The dipole moment μ_y of 1,2,4-triazine from energy bounds alone

1,2,4-Triazine, C₃H₃N₃, is the planar ring N–N–CH–N–CH–CH, numbered 1 to 6 in that order. The ring atoms lie on a circle in the yz plane, with z pointing from its centre to N1 and numbers increasing from +z towards +y, and outside bonds are radial. It has N1–N2 = 1.33, N2–C3 = 1.33, C3–N4 = 1.33, N4–C5 = 1.32, C5–C6 = 1.41, C6–N1 = 1.33 and C–H = 1.09 Å. Ĥ is the Coulomb Hamiltonian of 6 π electrons (36 more are frozen) in 6 orbitals: π₁² π₂² π₃² of Hartree–Fock (RHF) in cc-pVDZ, and the 3 virtual π combinations closest to the STO-3G space. Its rounded integrals define a finite-basis problem, not the continuum one. Energies are in mEh, with totals counted from E(RHF) = −278.658 Eh. The Fock levels are π₁ −606 (21% on N2), π₂ −452 (38% on N4), π₃ −399 (33% on C6), π₄ 153 (30% on N1), π₅ 187 (37% on C3) and π₆ 401 (20% on C5). Percentages are uncertified weights of orbitals on atoms and, below, of vectors in excitations i → a of the RHF determinant (only the largest are listed).

ψ is the lowest of 175 ¹A′ states (in Cs), and A is the dipole moment μ_y, Σqy over all charges q, about the centre of nuclear charge (in D). Operators are projected on these states. Enclose ⟨A⟩ in ψ from the concavity of the lowest energy of Ĥ + λA, using a sharp floor under the second level and these trial states, found anew at each λ in fixed orbitals: configuration interaction truncated by excitation rank. Bounds are rounded outwards. Widths are taken from the printed bounds; other table entries, intermediate steps and diagnostics use unrounded values.

As exceptions, the worked example's bounds on ⟨A⟩, its δ, each λ* and ratios quoted in the text come from the printed numbers. The Ritz bound U is rounded up, and Temple's L down.

Shell by shell, RHF gives −0.8227 (frozen electrons) − 2×0.8860 (π₁) − 2×0.0876 (π₂) + 2×0.2613 (π₃) ≈ −2.247. A's spectrum lies between A₋ = −23.8 and A₊ = 21.1. With ψ as a trial state, the lowest ¹A′ level of Ĥ + λ(A + 2.2) obeys E₀(λ) ≤ E₀(0) + λ(⟨A⟩ + 2.2). So ⟨A⟩ is enclosed by a Ritz bound U ≥ E₀(0) and Temple's L = E − σ²/(β − E) ≤ E₀(±λ), where E and σ are a trial state's mean energy and spread. β is the second level (at λ = 0, 47% π₃ → π₄) rounded down, and is proved by an untimed Cholesky factorization after lifting the lowest state. λ is in mEh per D.

CISD (55 functions) has U = −76.1. At λ = 20, L = −98.45 − 95.708²/(151 + 98.45) ≈ −135.2, so ⟨A⟩ ≥ −2.2 + (−135.2 + 76.1)/20 ≈ −5.2. At λ = −20, L = −99.50 − 100.36²/(132 + 99.50) ≈ −143.1, so ⟨A⟩ ≤ −2.2 + (−76.1 + 143.1)/20 ≈ 1.2.
λ | E | σ | β | L | ⟨A⟩
−100 | −716.8 | 209 | −561 | −998.3 | ≤ 7.1
−50 | −231.4 | 120 | 15 | −290.0 | ≤ 2.1
−20 | −99.5 | 100 | 132 | −143.1 | ≤ 1.2
−10 | −82.1 | 92.3 | 147 | −119.4 | ≤ 2.2
−5 | −77.7 | 89.6 | 152 | −112.7 | ≤ 5.2
0 | −76.2 | 88.2 | 156 | −109.7 | –
5 | −77.4 | 88.2 | 157 | −110.6 | ≥ −9.1
10 | −81.5 | 89.6 | 157 | −115.2 | ≥ −6.2
20 | −98.5 | 95.7 | 151 | −135.2 | ≥ −5.2
50 | −230.8 | 113 | −2 | −286.3 | ≥ −6.5
100 | −712.7 | 212 | −553 | −994.0 | ≥ −11.4

Summed over excited states, the uncertified curvature −E₀″(0) is χ = 2×0.876²/238 (47% π₃ → π₄) + 2×4.70²/443 (26% π₂ → π₄) + 2×1.24²/459 (32% π₂ → π₄) + … ≈ 0.118. If the uncertainty δ = U − L(0) = 33.6 and χ stayed constant, ±λ would give a width of 2δ/λ + χλ, which is least, 5.6, at λ* = √(67.2/0.118) ≈ 24. Of the actual 6.4, rounding aside, about 53% comes from the errors of L, 38% from curvature and the rest from the error of U.

For each trial space, trying round λ in a range set by λ*, the excitation gap and A's spread, and with the width in units of 0.115, the distance from RHF's −2.247 to the uncertified true −2.132:
trial | dimension | ms each | δ | λ* | best λ tried | lower | upper | width
RHF | 1 | <0.1 | 410 | 83 | ±20 | A₋ | A₊ | 390
CISD | 55 | 0.2 | 34 | 24 | ±20 | −5.2 | 1.2 | 56
CISDT | 120 | 0.6 | 28 | 22 | ±20 | −4.4 | 0.3 | 41
CISDTQ | 165 | 1 | 0.59 | 3.2 | 2, −5 | −2.54 | −1.71 | 7.2
CISDTQ5 | 174 | 1 | 0.55 | 3.1 | ±2 | −2.53 | −1.73 | 7.0

From CISD to CISDTQ5, δ shrinks 62-fold and the width 8.0-fold. Every interval contains the RHF value, −2.247, so the direction of the correlation shift is not decided. ⟨A⟩ is negative, as CISDTQ is the first to prove. Of the uncertified shift, 0.115, changes of occupation (chiefly π₁ −0.043, π₂ −0.095, π₃ −0.089, π₄ +0.102 and π₅ +0.086) supply 0.032. The other 0.083 is off-diagonal, A_pq times the density matrix, with its largest terms from π₂–π₄ (2×1.77×0.0219 ≈ 0.078), π₃–π₅ (2×1.87×(−0.0199) ≈ −0.074) and π₂–π₅ (2×2.43×0.0129 ≈ 0.063).